Sharing the kinetic energy among the terms of the potential 2√r + r

In the continuum in three dimensions, H = −∇² + V(r) (ħ = 1, mass ½), with V(r) = 2√r + r. Bound the lowest level E for ℓ = 1, ℓ = 3 and ℓ = 5 by splitting H into two one-term problems. Errors, in brackets, are relative to the kinetic energy.

Bounds are rounded outwards (lower ones down, upper ones up), and the scaled levels ε are rounded down. Errors come from the printed numbers.

Give each term a share x of T = −∇². The lowest level of a sum is at least the sum of the lowest levels, which by scaling are 2^(4/5) x^(1/5) ε for 2√r and x^(1/3) ε for r. Each ε is the level for coefficients of unit size. It depends on λ, where the centrifugal term is (λ² − ¼)/r². Validated node counts bound ε from below. The best shares make ⟨T⟩ equal in the pieces' own ground states. Next, λ²/r² can have its own shares y, so that a piece's kinetic part is proportional to x(−d²/dr² − 1/(4r²)) + yλ²/r², and its own λ is λ√(y/x). The best y make the pieces agree on ⟨1/r²⟩ too. Moments are uncertified, as is a piece's slack, which is its energy in the true state minus its lowest level. Errors are measured from the middle of the true level's interval.

For ℓ = 1, λ = 1.5, and the true level has 6.171506 < E < 6.171507, ⟨T⟩ ≈ 1.61 and ⟨1/r²⟩ ≈ 0.457. With ε = 2.30049 and 3.36125, equal shares give 3.4869 + 2.6678, or E ≥ 6.154 (1.1%), and ⟨T⟩ ≈ 1.39 and 1.78. Shares 0.418 and 0.582 give 3.364183 + 2.806350, or E ≥ 6.17053 (0.061%), with ⟨T⟩ ≈ 1.61 and 1.61, and ⟨1/r²⟩ ≈ 0.466 and 0.451. With both kinds of share:
term | x | y | own λ | ε | level | ⟨1/r²⟩
2√r | 0.39 | 0.434 | 1.5824 | 2.33303 | 3.364784 | 0.457
r | 0.61 | 0.566 | 1.4449 | 3.30911 | 2.806432 | 0.457
This sums to E ≥ 6.17121 (0.018%), so y removes 70% of the error. The radial function r exp(−½(r/b)²) has ⟨H⟩ ≈ 2.5/b² + 2.419786√b + 1.504506b. At b = 1.25 that is 1.60000 + 2.70540 + 1.88063, so E ≤ 6.187 (0.96%). The radial function r exp(−½(r/b)^1.7) has ⟨H⟩ ≈ 1.715401/b² + 2.649784√b + 1.811232b. At b = 1.03 that is 1.616930 + 2.689237 + 1.865569, so E ≤ 6.17174 (0.015%).

For ℓ = 3, λ = 3.5, and the true level has 8.547127 < E < 8.547128, ⟨T⟩ ≈ 2.29 and ⟨1/r²⟩ ≈ 0.150. With ε = 2.95445 and 5.05092, equal shares give 4.4781 + 4.0089, or E ≥ 8.487 (2.6%), and ⟨T⟩ ≈ 1.79 and 2.67. Shares 0.368 and 0.632 give 4.211824 + 4.334538, or E ≥ 8.54636 (0.034%), with ⟨T⟩ ≈ 2.29 and 2.29, and ⟨1/r²⟩ ≈ 0.152 and 0.149. With both kinds of share:
term | x | y | own λ | ε | level | ⟨1/r²⟩
2√r | 0.34 | 0.376 | 3.6806 | 3.0035 | 4.214513 | 0.150
r | 0.66 | 0.624 | 3.4032 | 4.9761 | 4.332485 | 0.150
This sums to E ≥ 8.54699 (0.0060%), so y removes 82% of the error. The radial function r³ exp(−½(r/b)^1.7) has ⟨H⟩ ≈ 2.812342/b² + 3.2010727√b + 2.605524b. At b = 1.11 that is 2.282560 + 3.372539 + 2.892132, so E ≤ 8.54724 (0.0049%).

For ℓ = 5, λ = 5.5, and the true level has 10.4842942 < E < 10.4842943, ⟨T⟩ ≈ 2.85 and ⟨1/r²⟩ ≈ 0.0817. With ε = 3.44244 and 6.49301, equal shares give 5.218 + 5.154, or E ≥ 10.37 (4.0%), and ⟨T⟩ ≈ 2.09 and 3.44. Shares 0.339 and 0.661 give 4.827589 + 5.656050, or E ≥ 10.48363 (0.023%), with ⟨T⟩ ≈ 2.85 and 2.85, and ⟨1/r²⟩ ≈ 0.0823 and 0.0814. With both kinds of share:
term | x | y | own λ | ε | level | ⟨1/r²⟩
2√r | 0.3 | 0.344 | 5.8895 | 3.52611 | 4.8255198 | 0.0817
r | 0.7 | 0.656 | 5.3243 | 6.3731 | 5.6587010 | 0.0817
This sums to E ≥ 10.484220 (0.0026%), so y removes 89% of the error. The radial function r⁵ exp(−½(r/b)^1.7) has ⟨H⟩ ≈ 3.8225615/b² + 3.5886955√b + 3.25728486b. At b = 1.16 that is 2.8407859 + 3.8651433 + 3.7784504, so E ≤ 10.484380 (0.0030%).